Is there a gap in a weighted Motzkin chain?

Each site of an infinite chain has the states |0⟩, |u⟩, |d⟩, and H = Σhᵢ, where hᵢ acts on 2 consecutive sites as P₁ + P₂ + P₃, with orthogonal projectors on
P₁: |0u⟩ − 4|u0⟩
P₂: |d0⟩ − 4|0d⟩
P₃: |00⟩ − |ud⟩
Bound Δ, the infimum of the positive spectrum over all finite defects and domain walls between zero-energy states.

All bounds are rounded outwards (lower ones down, upper ones up). The percentage width comes from the printed bounds.

The moves conserve the count N(u) − N(d). Up to period 3, the repeating patterns on which no term acts are u and d.

Upper bounds. H maps a finite defect in such patterns only to other shapes and positions of it, and any positive level among these is at least Δ (z is the Bloch phase per step, tried at ±1). A search of hundreds of defects for low levels gave these examples:
- …uuu 0 uuu… only hops, in steps of 1. On it 17H = 17 − 4z − 4z⁻¹. At z = 1 this is 9/17.
- …ddd u0ddd uuu… reaches more than 1000 shapes. Keeping 3, 10, 40, 200, 1000 of them, always adding the narrowest neighbour (widths up to 5, 5, 5, 8, 12), and minimizing ⟨H²⟩/⟨H⟩, which ignores zero modes, gives Δ ≤ 1.03, 0.515, 0.254, 0.237, 0.237.

On 3 sites, h₁+h₂ splits the strings on which it acts into connected classes:
000 0ud u0d ud0: [[34,−17,0,−17], [−17,19,−8,0], [0,−8,64,−8], [−17,0,−8,19]]/34, eigenvalues 0, 19/34, 49/34, 2
00u 0u0 u00 uud udu (and 1 more with this spectrum): [[19,−8,0,0,−17], [−8,34,−8,0,0], [0,−8,49,−17,0], [0,0,−17,17,0], [−17,0,0,0,17]]/34, characteristic polynomial x(578x⁴ − 2312x³ + 3147x² − 1670x + 265), eigenvalues 0, 0.273, 0.838, 1.16, 1.73
0uu u0u uu0 (and 1 more with this spectrum): [[1,−4,0], [−4,17,−4], [0,−4,16]]/17, eigenvalues 0, 13/17, 21/17
0du d0u du0: [[16,−4,0], [−4,2,−4], [0,−4,16]]/17, eigenvalues 0, 16/17, 18/17

A short certificate, checked exactly, is M = 0.27{h₁,h₂} + 0.46{h₂,h₃} + 0.27{h₃,h₄} + 0.5{h₁,h₃} + 0.5{h₂,h₄} + {h₁,h₄} + ΣᵢΣ_P aᵢ(P) Pᵢ ≥ 0, where h = ΣP:
projector | a₁, a₂, a₃, a₄ | 1 − Σa
P₁ | 0.13, 0.4, 0.3, 0.07 | 0.1
P₂ | 0.05, 0.32, 0.4, 0.13 | 0.1
P₃ | 0.15, 0.3, 0.3, 0.15 | 0.1
The anticommutators have total weight 1 at each distance up to 3, as in H², and farther terms commute and have products ≥ 0. So the translates of M add up to at most H² − 0.1H, and Δ ≥ 0.1.

Lower bounds. Let εₘ be the least nonzero level of m consecutive terms with open ends. Terms more than 1 apart commute, so their products are ≥ 0, and ‖h‖ ≤ 1. Squaring the block and adding its translates, as Knabe did, then gives Δ ≥ (mεₘ − 1)/(m − 1). Gosset and Mozgunov's weights j(m + 1 − j) on the terms give (28/27)(ε₆ − 3/28) at m = 6. More flexibly, a semidefinite program makes Σᵢⱼhᵢhⱼ/(m − |i − j|) − γΣhᵢ/m + Y⊗1 − 1⊗Y ≥ 0 on the block, where Y acts on the excited states of m − 1 terms, within each class of strings that they connect. Over all translates Y cancels and only distant products are missing, so H² ≥ γH and Δ ≥ γ.
m | largest matrix | εₘ ≥ | in the class of | Knabe | Gosset–Mozgunov | unknowns in Y | γ | seconds
2 | 5 | 0.2725 | 00u | none | none | 3 | fails (≈ −0.26) | 0.02
3 | 12 | 0.2338 | 000u | none | none | 35 | 0.148 | 0.04
4 | 30 | 0.2278 | 0000u | none | 0.0330 | 300 | 0.201 | 0.2
5 | 76 | 0.2203 | 00000u | 0.0253 | 0.0847 | 2394 | 0.204 | 5
6 | 196 | 0.2169 | 000000u | 0.0602 | 0.113 | – | not run | 0.3

What mattered at m = 4. Each version of that inequality is limited by a worst block state (uncertified), whose products at distance 0, 1, … add up to about the best γ, in units of its energy. With Y = 0 it has 18, 32, 32, 18% of its energy on successive terms (averaged over degenerate states), whereas Y forces equal shares.
version | % of its energy in the leading parts of h | products by distance | γ
Y = 0 | P₃: 38.8, P₁: 30.6, P₂: 30.6 | 1.000, −1.058, 0.054, 0.0002 | none
no products beyond distance 1 | P₃: 44.8, P₁: 27.6, P₂: 27.6 | 1.000, −1.040 | none
full | P₃: 36, P₁: 32, P₂: 32 | 1.000, −0.868, 0.069, 0.0004 | 0.201

So 0.204 ≤ Δ ≤ 0.237, a width of 14% of the upper bound.